Critical couplings of the tail 1/r⁴ + 1/r⁸ outside a hard core, from Birman–Schwinger traces

In the continuum in three dimensions, H = −∇² − g v(r) (ħ = 1, mass ½), with v(r) = 1/r⁴ + 1/r⁸ outside a hard core at r = 1, where the wavefunction vanishes. Bound states with ℓ = 3 appear at couplings g₁ < g₂ < …. Bound the first two from the sums Tₙ = Σⱼ gⱼ⁻ⁿ, then repeat for ℓ = 4 and for ℓ = 5.

Bounds are rounded outwards (lower ones down, upper ones up). Percentages come from the printed numbers.

At zero energy the decaying radial function is f/r⁴, with f″ − 6f′/r = −g v f and f(∞) = 1. It fits the core when the Jost function D(g) = f(1) vanishes. In f = Σ(−g)ⁿfₙ, with f₀ = 1, the step from v fₙ to fₙ₊₁ turns r^(−p) into r^(2−p)/((p − 2)(p + 5)). With D = Σ(−g)ⁿdₙ:

v f₀ = 1/r⁴ + 1/r⁸
f₁ = 1/(18r²) + 1/(78r⁶)
d₁ = 1/18 + 1/78 = 8/117 ≈ 0.06837607
v f₁ = 1/(18r⁶) + 8/(117r¹⁰) + 1/(78r¹⁴)
f₂ = 1/(792r⁴) + 1/(1755r⁸) + 1/(17784r¹²)
d₂ = 1/792 + 1/1755 + 1/17784 = 2771/1467180 ≈ 0.001888657
v f₂ = 1/(792r⁸) + 283/(154440r¹²) + 167/(266760r¹⁶) + 1/(17784r²⁰)
f₃ = 1/(61776r⁶) + 283/(26254800r¹⁰) + 167/(78427440r¹⁴) + 1/(8002800r¹⁸)
d₃ = 1/61776 + 283/26254800 + 167/78427440 + 1/8002800 = 133922/4583103525 ≈ 0.00002922081
d₄ ≈ 2.925897×10⁻⁷, d₅ ≈ 2.062144×10⁻⁹, d₆ ≈ 1.081526×10⁻¹¹

Decimals are shown rounded, and later steps use unrounded values. D is the determinant Π(1 − g/gⱼ) of a positive kernel, so T₁ = d₁, T₂ = d₁T₁ − 2d₂, and so on by Newton's identities:

T₂ = 64/13689 − 2771/733590 = 25691/28610010 ≈ 0.0008979724
T₃ = 102764/1673685585 − 5542/42915015 + 133922/1527701175 ≈ 0.00001992330
T₄ ≈ 1.3622773×10⁻⁶ − 1.6959620×10⁻⁶ + 1.9980041×10⁻⁶ − 1.1703588×10⁻⁶ ≈ 4.939606×10⁻⁷
T₅ ≈ 1.269086×10⁻⁸, T₆ ≈ 3.303765×10⁻¹⁰

Positivity means Tₙ^(−1/n) < g₁ < Tₙ₋₁/Tₙ. By Bonferroni's inequalities, the first zero of D cut off at order n is a lower bound for odd n and an upper one for even n. A validated node count gives 38.0737 < g₁ < 38.0738, and brackets give each printed bound's relative error, from the middle of that interval.

n | Tₙ^(−1/n) | Tₙ₋₁/Tₙ | zero at order n
1 | 14.6 (62%) | none | 14.6 (62%)
2 | 33.3 (13%) | 76.2 (100%) | none
3 | 36.8 (3.3%) | 45.1 (18%) | 25.4 (33%)
4 | 37.72 (0.93%) | 40.4 (6.1%) | none
5 | 37.95 (0.33%) | 38.93 (2.2%) | 34.8 (8.6%)
6 | 38.033 (0.11%) | 38.42 (0.91%) | 39.6 (4.0%)

Four traces also define a 2×2 Ritz problem, (T₁ − gT₂)(T₃ − gT₄) = (T₂ − gT₃)², or g² − 340.6871g + 11923.30 = 0. Its roots G₁ ≈ 39.601 and G₂ ≈ 301.09 give g₁ ≤ 39.7, 1.4 times closer than T₃/T₄, and g₂ ≤ 302. Taking G₂⁻⁴ ≈ 1.22×10⁻¹⁰ out of T₄ raises that trace's bound from 37.7204 to g₁ ≥ 37.7227, which removes 0.65% of its error. Taking G₁⁻³ ≈ 0.000016102 out of T₃ gives g₂ ≥ 63.9, which is 28% below the node count's g₂ ≈ 88.965.

For ℓ = 4, the divisor is (p − 2)(p + 7):
v f₀ = 1/r⁴ + 1/r⁸
f₁ = 1/(22r²) + 1/(90r⁶)
d₁ = 1/22 + 1/90 = 28/495 ≈ 0.05656566
v f₁ = 1/(22r⁶) + 28/(495r¹⁰) + 1/(90r¹⁴)
f₂ = 1/(1144r⁴) + 7/(16830r⁸) + 1/(22680r¹²)
d₂ = 1/1144 + 7/16830 + 1/22680 = 36779/27567540 ≈ 0.001334142
d₃ ≈ 0.00001802159, d₄ ≈ 1.601806×10⁻⁷
T₂ = 784/245025 − 36779/13783770 = 402851/758107350 ≈ 0.0005313904
T₃ = 805702/26804509875 − 36779/487354725 + 461622391/8538321867075 ≈ 8.656626×10⁻⁶
T₄ ≈ 4.896677×10⁻⁷ − 7.089501×10⁻⁷ + 1.019403×10⁻⁶ − 6.407224×10⁻⁷ ≈ 1.593982×10⁻⁷
Then g² − 452.2454g + 21226.89 = 0, so 50.05 ≤ g₁ ≤ 53.2 and, from T₃, 79 ≤ g₂ ≤ 400.

For ℓ = 5, the divisor is (p − 2)(p + 9):
v f₀ = 1/r⁴ + 1/r⁸
f₁ = 1/(26r²) + 1/(102r⁶)
d₁ = 1/26 + 1/102 = 32/663 ≈ 0.04826546
v f₁ = 1/(26r⁶) + 32/(663r¹⁰) + 1/(102r¹⁴)
f₂ = 1/(1560r⁴) + 4/(12597r⁸) + 1/(28152r¹²)
d₂ = 1/1560 + 4/12597 + 1/28152 = 17281/17383860 ≈ 0.0009940830
d₃ ≈ 0.00001192593, d₄ ≈ 9.537327×10⁻⁸
T₂ = 1024/439569 − 17281/8691930 = 218593/640305510 ≈ 0.0003413886
T₃ = 3497488/212261276565 − 138248/2881374795 + 473464/13233463425 ≈ 4.275188×10⁻⁶
T₄ ≈ 2.0634391×10⁻⁷ − 3.3936861×10⁻⁷ + 5.7561041×10⁻⁷ − 3.8149306×10⁻⁷ ≈ 6.109265×10⁻⁸
Then g² − 577.3964g + 34817.44 = 0, so 63.61 ≤ g₁ ≤ 68.5 and, from T₃, 95 ≤ g₂ ≤ 509.

In these two cases node counts give g₁ ≈ 50.672 and 64.603, and g₂ ≈ 110.73 and 134.00, so g₂/g₁ goes from 2.34 to 2.19 and 2.07. Bargmann's 1/T₁ now falls short of g₁ by 65% and 68%, and T₂^(−1/2) by 14% and 16%. These intervals don't order the second ℓ = 3 level and the first ℓ = 5 level, which the node count puts at g ≈ 88.965 and 64.603.